Weighted cluster bounds for the Hubbard model on a chain with hexagons and four sites per cell at n = 7/8

Spin-½ electrons move on an infinite one-dimensional lattice with sites A, B, C and D in each cell. Each cell's bonds, with the far end's cell offset in brackets, are of five types:
  α: A–C
  β: A–D
  γ: B–D
  δ: B–B(1)
  ζ: C–D(1), D–C(1)
Coordination numbers are 2 for A, 3 for B and C, and 4 for D.

  H = −Σ_bonds t T_ij + Σ_sites U d_i,

with T_ij = Σ_σ (c†_iσ c_jσ + h.c.), n_i = n_i↑ + n_i↓ and d_i = n_i↑ n_i↓. Here t = 1 and U = 3. There are n = 7/8 electrons per site, or 7/2 per cell, and e is the ground-state energy per site. How well do clusters of 2 to 8 sites, and stars, bound e from below?

Bounds are rounded outwards (lower ones down, upper ones up), and levels are rounded down unless marked “about”. Unless stated otherwise, gaps and percentages come from the printed numbers.

Single bonds. Sharing each site's terms equally among its bonds writes H − μ Σ n_i, with μ = −1.5, as a sum of two-site operators h.
  α, 1 per cell (1 = A, 2 = C): h = −T_12 + 1.5 d_1 + d_2 + 0.75 n_1 + 0.5 n_2. With N = 0 to 4 electrons the lowest levels are 0, 0.625 − 0.125√65 ≥ −0.3828, −0.2527, 3.125 − 0.125√73 ≥ 2.0569 and 5.
  β, 1 per cell (1 = A, 2 = D): h = −T_12 + 1.5 d_1 + 0.75 d_2 + 0.75 n_1 + 0.375 n_2. The levels are 0, 0.5625 − 0.0625√265 ≥ −0.4550, −0.4680, 2.8125 − 0.0625√337 ≥ 1.6651 and 4.5.
  γ, 1 per cell (1 = B, 2 = D): h = −T_12 + d_1 + 0.75 d_2 + 0.5 n_1 + 0.375 n_2. The levels are 0, 0.4375 − 0.0625√257 ≥ −0.5645, −0.7447, 2.1875 − 0.0625√265 ≥ 1.1700 and 3.5.
  δ, 1 per cell (1 = B, 2 = B): h = −T_12 + (d_1 + d_2) + 0.5(n_1 + n_2). The levels are 0, −0.5, 1.5 − 0.5√17 ≥ −0.5616, 1.5 and 4.
  ζ, 2 per cell (1 = C, 2 = D): the same h as γ.
A cell has ⟨Σ n_i⟩ = 3.5, so e ≥ [−0.3828 − 0.468 − 0.7447 − 0.5616 + 2 × (−0.7447) − 1.5 × 3.5]/4 ≥ −2.2242.

Stars. Give each site its own terms, with μ = 1, and half of each of its bonds. Its neighbours then enter through a single orbital 2, with hopping ½√(Σt²).
  A: Σt² = 2 × 1², so h = −√0.5 T_12 + 3 d_1 − n_1, with lowest level −1.8794 at N = 2.
  B: Σt² = 3 × 1², so h = −√0.75 T_12 + 3 d_1 − n_1, with lowest level −2.1663 at N = 2.
  C: Σt² = 3 × 1², so h = −√0.75 T_12 + 3 d_1 − n_1, with lowest level −2.1663 at N = 2.
  D: Σt² = 4 × 1², so h = −T_12 + 3 d_1 − n_1, with lowest level −1 − √2 ≥ −2.4143 at N = 2.
So e ≥ [−1.8794 − 2.1663 − 2.1663 − 2.4143 + 1 × 3.5]/4 ≥ −1.2816.

Upper bounds come from trial states. Uncorrelated sites, filled at random so as to minimize just the on-site terms, have energy 0. A Hartree–Fock state (local spins up to 0.20, a net spin of 0.05 per site) gives e ≤ −0.9212. Matrix-product states of bond dimension 16, 40 and 100 give e ≤ −0.8876, −0.9603 and −0.9957. A gap is the distance from a lower bound to −0.9957, relative to the energy 0.9957 gained over the uncorrelated sites.

Anderson's clusters. Averaging a ground state over the lattice's symmetries keeps its energy and gives equivalent terms equal means. So if a cluster operator h has the same total coefficient, for each type of term, as one cell of H − μ Σ n_i, then 4e − 3.5μ = ⟨h⟩, which is at least the lowest level λ of h over all sectors of particle number and Sᶻ. Each bound has its own best μ, and a cluster's means refer to a mixture of the lowest states of h with the right density. Several clusters (I, II, …) may share h, and then their λ add. In equal sharing, each of them counts once for every symmetric copy that it has per cell. The table gives the lower bound on e when each total is shared equally, and when the shares are optimized. Sites are named by position, so B1 is site B of cell 1.
row | sites | shape | bonds | largest sector | equal weights | optimized | gap | seconds
(a) | A0 B0 D0; A0 C0 D1; B0 D0 B1 | path; path; path | 1β 1γ; 1α 1ζ; 1γ 1δ | 9 | −1.8091 | −1.7329 | 74% | 0.2
(b) | A0 C0 D0; B0 D0 B1; A0 C0 D1 | path; path; path | 1α 1β; 1γ 1δ; 1α 1ζ | 9 | −1.8897 | −1.7652 | 77% | 0.2
(c) | A0 B0 C0 D0; B0 C0 B1 D1 | path; path | 1α 1β 1γ; 1γ 1δ 1ζ | 36 | −1.7947 | −1.7018 | 71% | 0.2
(d) | A0 C0 D0 D1; B0 B1 D1 B2 | path; star | 1α 1β 1ζ; 1γ 2δ | 36 | −1.7027 | −1.6422 | 65% | 0.2
(e) | A0 B0 C0 D0 B1; A0 B0 C0 D0 C1 | path; tree | 1α 1β 1γ 1δ; 1α 1β 1γ 1ζ | 100 | −1.7531 | −1.5943 | 60% | 0.6
(f) | A0 B0 C0 D0 C1; B0 B1 D1 B2 B3 | tree; tree | 1α 1β 1γ 1ζ; 1γ 3δ | 100 | −1.6203 | −1.4907 | 50% | 0.6
(g) | A0 B0 C0 D0 B1 D1 | 6-ring | 1α 1β 2γ 1δ 1ζ | 400 | −1.5442 | −1.5252 | 53% | 0.4
(h) | A0 B0 C0 D0 B1 C1 | tree | 1α 1β 1γ 1δ 1ζ | 400 | −1.5497 | −1.5451 | 55% | 0.3
(i) | A0 B0 C0 D0 A1 B1 D1 | 6-ring, one dangling site | 1α 2β 2γ 1δ 1ζ | 1225 | −1.4956 | −1.4400 | 45% | 1
(j) | B0 C0 A1 B1 C1 D1 C2 | tree | 1α 1β 1γ 1δ 2ζ | 1225 | −1.4045 | −1.3601 | 37% | 0.8
(k) | A0 B0 C0 D0 A1 B1 C1 D1 | three 6-rings | 2α 2β 2γ 1δ 2ζ | 4900 | −1.3882 | −1.3882 | 39% | 4
(l) | B0 C0 A1 B1 C1 D1 B2 C2 | tree | 1α 1β 1γ 2δ 2ζ | 4900 | −1.2987 | −1.2692 | 27% | 4
With equal weights (e) loses to some smaller cluster. At equal size, optimized (j) beats (i) and (l) beats (k) despite having fewer bonds.

Number the sites as listed, from 1. Row (a) has bonds β 13, γ 23 in I, α 12, ζ 23 in II and γ 12, δ 13 in III. Its optimized weights, at μ = 0.45, round to
  h on I = −T_13 − 0.46 T_23 + 2.26 d_1 + 0.22 d_2 + 1.28 d_3 − 0.24 n_1 − 0.14 n_2 − 0.13 n_3.
  h on II = −T_12 − 2 T_23 + 0.74 d_1 + 3 d_2 + 1.69 d_3 − 0.21 n_1 − 0.45 n_2 − 0.23 n_3.
  h on III = −0.54 T_12 − T_13 + 1.98 d_1 + 0.8 d_3 + 0.03 d_2 − 0.31 n_1 − 0.09 n_2.
With 0, 1, 2, … electrons the lowest levels are about 0.00, −1.28, −2.057, −2.061, −1.86, 0.04, 2.74 on I; 0.00, −2.58, −4.317, −4.313, −3.77, −0.60, 3.65 on II; 0.00, −1.31, −2.131, −2.133, −2.07, −0.40, 2.01 on III. The proved minima give e ≥ [−2.0606 − 4.3168 − 2.1331 + 0.45 × 3.5]/4 ≥ −1.7339. A separate certificate, not shown, has less rounded coefficients, and its own minima over all particle numbers give −1.7329.

Row (d) has bonds α 12, β 13, ζ 24 in I and γ 23, δ 12 24 in II. Its optimized weights, at μ = 0, round to
  h on I = −T_12 − T_13 − 2 T_24 + 3 d_1 + 3 d_2 + 0.5 d_3 + 1.9 d_4 + 0.49 n_3 − 0.24 n_4.
  h on II = −T_23 − (T_12 + T_24)/2 + 0.07(d_1 + d_4)/2 + 2.93 d_2 + 0.6 d_3 − 0.01(n_1 + n_4)/2 + 0.01 n_2 − 0.25 n_3.
The levels are about 0.00, −2.37, −3.99, −4.389, −4.390, −2.54, −0.03, 4.03, 8.90 on I; 0.00, −1.31, −2.178, −2.179, −2.178, −2.150, −2.06, −0.31, 3.10 on II. The proved minima give e ≥ [−4.3904 − 2.1794]/4 ≥ −1.6425. A separate certificate with less rounded coefficients gives −1.6422.

Row (g) has bonds α 13, β 14, γ 24 56, δ 25, ζ 36. Its optimized weights, at μ = −0.36, round to
  h = −T_13 − T_14 − 0.33 T_24 − 0.67 T_56 − T_25 − 2 T_36 + 3 d_1 + 1.3 d_2 + 1.7 d_5 + 3 d_3 + 0.84 d_4 + 2.16 d_6 + 0.36 n_1 + 0.29 n_2 + 0.07 n_5 + 0.36 n_3 + 0.15 n_4 + 0.21 n_6.
The levels are about 0.00, −2.10, −3.65, −4.30, −4.73, −4.840, −4.842, −2.83, −0.72, 1.90, 4.98, 9.54, 14.88. The proved minimum gives e ≥ [−4.8417 − 0.36 × 3.5]/4 ≥ −1.5255. A separate certificate with less rounded coefficients gives −1.5252.

Row (l) has bonds α 35, β 36, γ 46, δ 14 47, ζ 26 68. In its certificate, at μ = 0.36, h is the sum over rows of the coefficient times the average of the operators.
operators | equal share | mean at equal shares (uncertified) | optimized coefficient, rounded
d_i on B, total 3:
  d_1, d_7 | 2/3 | 0.09 | 0.82
  d_4 | 1/3 | 0.19 | 2.18
d_i on C, total 3:
  d_2, d_8 | 2/3 | 0.04 | 1.77
  d_5 | 1/3 | 0.19 | 1.23
n_i on B, total −0.36:
  n_1, n_7 | 2/3 | 0.97 | −0.25
  n_4 | 1/3 | 1.00 | −0.11
n_i on C, total −0.36:
  n_2, n_8 | 2/3 | 0.61 | −0.52
  n_5 | 1/3 | 1.06 | 0.16
The terms that leave no choice add −T_35 − T_36 − T_46 − (T_14 + T_47)/2 − 2(T_26 + T_68)/2 + 3 d_3 + 3 d_6 − 0.36 n_3 − 0.36 n_6.
The levels are about 0.00, −2.39, −4.25, −5.09, −5.67, −6.10, −6.339, −6.337, −6.333, −6.10, −5.64, −4.66, −3.35, −1.37, 1.08, 4.76, 9.12. The proved minimum gives e ≥ [−6.3389 + 0.36 × 3.5]/4 ≥ −1.2698. A separate certificate with less rounded coefficients gives −1.2692. Equal weights let ⟨n_5⟩ exceed ⟨n_2⟩ by 0.45, and the optimum brings both to about 1.01.

Reweighting (l) gains 0.0295, or 10% of its gap at equal weights. By the unrounded bounds of separate runs, reweighting only d_i gives 86% of that gain and only n_i gives 65%.

The gap 0.2735 of (l) splits among the terms of H by the difference of their uncertified means:
term | coefficient per site | mean in the bound | in the best trial state | part of the gap
T_ij on α bonds | −0.25 | 1.685 | 1.022 | 0.166
T_ij on β bonds | −0.25 | 0.648 | 0.961 | −0.078
T_ij on γ bonds | −0.25 | 0.720 | 0.958 | −0.060
T_ij on δ bonds | −0.25 | 1.158 | 0.892 | 0.067
T_ij on ζ bonds | −0.5 | 1.145 | 0.769 | 0.188
d_i on A | 0.75 | 0.123 | 0.080 | −0.032
d_i on B | 0.75 | 0.072 | 0.127 | 0.041
d_i on C | 0.75 | 0.153 | 0.102 | −0.038
d_i on D | 0.75 | 0.127 | 0.154 | 0.020

Result: −1.2692 ≤ e ≤ −0.9957, a gap of 27%. The lower bound comes from the separate certificate for row (l). The best mean-field energy found, −0.9212, is too high by 0.0745 to 0.3480.